Three spin-½ fermions on a ring with two barriers

Three spin-½ fermions (ħ = m = 1) move in the continuum on a ring of circumference 4, with −2 ≤ x ≤ 2, in the potential v(x) = χ[−1.5, −0.5] + 0.2χ[0.75, 1.25], where χ is 1 on its interval and 0 elsewhere. They have the softened dipolar repulsion w(r) = 1/(r² + 0.5625)^(3/2) along the chord r = (4/π)|sin(πΔx/4)|. E is the lowest doublet without flux. What does a flux Φ of half a quantum do?

Bounds, including those on w and one-particle levels, are rounded outwards (lower ones down, upper ones up). Tabulated gaps come from the printed numbers.

The lowest one-particle levels are:
Φ | orbital | free wavenumber | energy to first order in v | certified at least
0 | 1 | 0 | 0 + 0.275 | 0.211
0 | 2, 3 | ±(1/2)π | 1.234 + 0.275 ± 0.182 | 1.318, 1.715
0 | 4, 5 | ±π | 4.935 + 0.275 ± 0.016 | 5.184, 5.254
½ | 1, 2 | ±(1/4)π | 0.308 + 0.275 ± 0.201 | 0.380, 0.716
½ | 3, 4 | ±(3/4)π | 2.776 + 0.275 ± 0.055 | 2.983, 3.152
Dropping w gives E ≥ 2 × 0.211 + 1.318 = 1.740, and w ≥ w(4/π) ≥ 0.309 for each of three pairs raises that to 2.667.

A preliminary trial state gives E ≤ 4.03. Bazley's inequality w ≥ P[P(w + c)⁻¹P]⁻¹P − c holds for any projection P and shift c > 0. If P keeps the orbital products with energy under the cutoff 4.03 + 3c, all others stay at or above 4.03, and a finite matrix gives the bound. Projected singly, the pairs in the orbitals (1,1,2), even or odd under exchange, would trade means for harmonic means:
pair | number | ⟨w⟩ | 1/⟨1/(w + 1)⟩ − 1
(1,1) even | 1 | 0.984 | 0.786
(1,2) odd | 1.5 | 0.946 − 0.457 ≈ 0.489 | 0.452
(1,2) even | 0.5 | 0.946 + 0.457 ≈ 1.403 | 1.208
First order is about 1.740 + 0.984 + 1.5 × 0.489 + 0.5 × 1.403 ≈ 4.159. The cutoff 7.03 keeps 14 doublets and gives 3.953. The best trial state's main configurations in the first eight orbitals have these uncertified weights.
orbitals | energy | in that matrix's lowest state | in the best trial state
(1,1,2) | 2 × 0.211 + 1.318 = 1.740 | 0.9706 | 0.9627
(1,2,3) | 0.211 + 1.318 + 1.715 = 3.244 | 0.0123 | 0.0143
(2,3,3) | 1.318 + 2 × 1.715 = 4.748 | 0.0122 | 0.0132
(1,2,5) | 0.211 + 1.318 + 5.254 = 6.783 | 0.0039 | 0.0044
(1,3,4) | 0.211 + 1.715 + 5.184 = 7.110 | left out | 0.0035
(1,1,4) | 2 × 0.211 + 5.184 = 5.606 | 0.0009 | 0.0010
(2,4,4) | 1.318 + 2 × 5.184 = 11.686 | left out | 0.0003
all others | – | 0.0001 | 0.0006

Rayleigh–Ritz gives upper bounds, and gaps are relative to w's effect, 2.29.
c | cutoff | states | lower | upper | gap | time
1 | 7.03 | 14 | 3.95 | 4.06 | 4.8% | 30 ms
3 | 13.03 | 44 | 4.019 | 4.030 | 0.48% | 30 ms
7 | 25.03 | 120 | 4.02594 | 4.02660 | 0.029% | 40 ms
15 | 49.03 | 338 | 4.026379 | 4.026436 | 0.0025% | 90 ms
30 | 94.03 | 922 | 4.026403 | 4.026425 | 0.00096% | 0.51 s
So 4.026403 ≤ E ≤ 4.026425. Even without w, the enclosures of the orbital energies would leave a gap of 1.8×10⁻⁵. The trial state has ⟨Σw⟩ ≈ 2.17 and largest natural occupations 1.959, 0.996, 0.035, 0.005.

The same method encloses the other states.
state | bound without w | main orbitals and weight | lower | upper | minus E
lowest quartet at Φ = 0 | 3.244 | (1,2,3), over 99% | 4.969753 | 4.969779 | [0.943328, 0.943376]
lowest doublet at Φ = ½ | 1.476 | (1,1,2), 96% | 3.770891 | 3.770912 | [−0.255534, −0.255491]
lowest quartet at Φ = ½ | 4.079 | (1,2,3), over 99% | 5.805185 | 5.805215 | [1.778760, 1.778812]
The flux lowers the ground state by between 0.255491 and 0.255534. The ground state is a doublet at both fluxes.

Other repulsions give:
w | ground state at Φ = 0 | at Φ = ½ | shift
0.1/(r² + 0.5625)^(3/2) | doublet [1.98157, 1.98160] | doublet [1.71865, 1.71868] | [−0.26295, −0.26289]
0.25/(r² + 0.5625)^(3/2) | doublet [2.33662, 2.33665] | doublet [2.07555, 2.07558] | [−0.26110, −0.26104]
0.5/(r² + 0.5625)^(3/2) | doublet [2.91481, 2.91484] | doublet [2.65634, 2.65637] | [−0.25850, −0.25844]
1.5/(r² + 0.5625)^(3/2) | doublet [5.08675, 5.08679] | doublet [4.83132, 4.83136] | [−0.25547, −0.25539]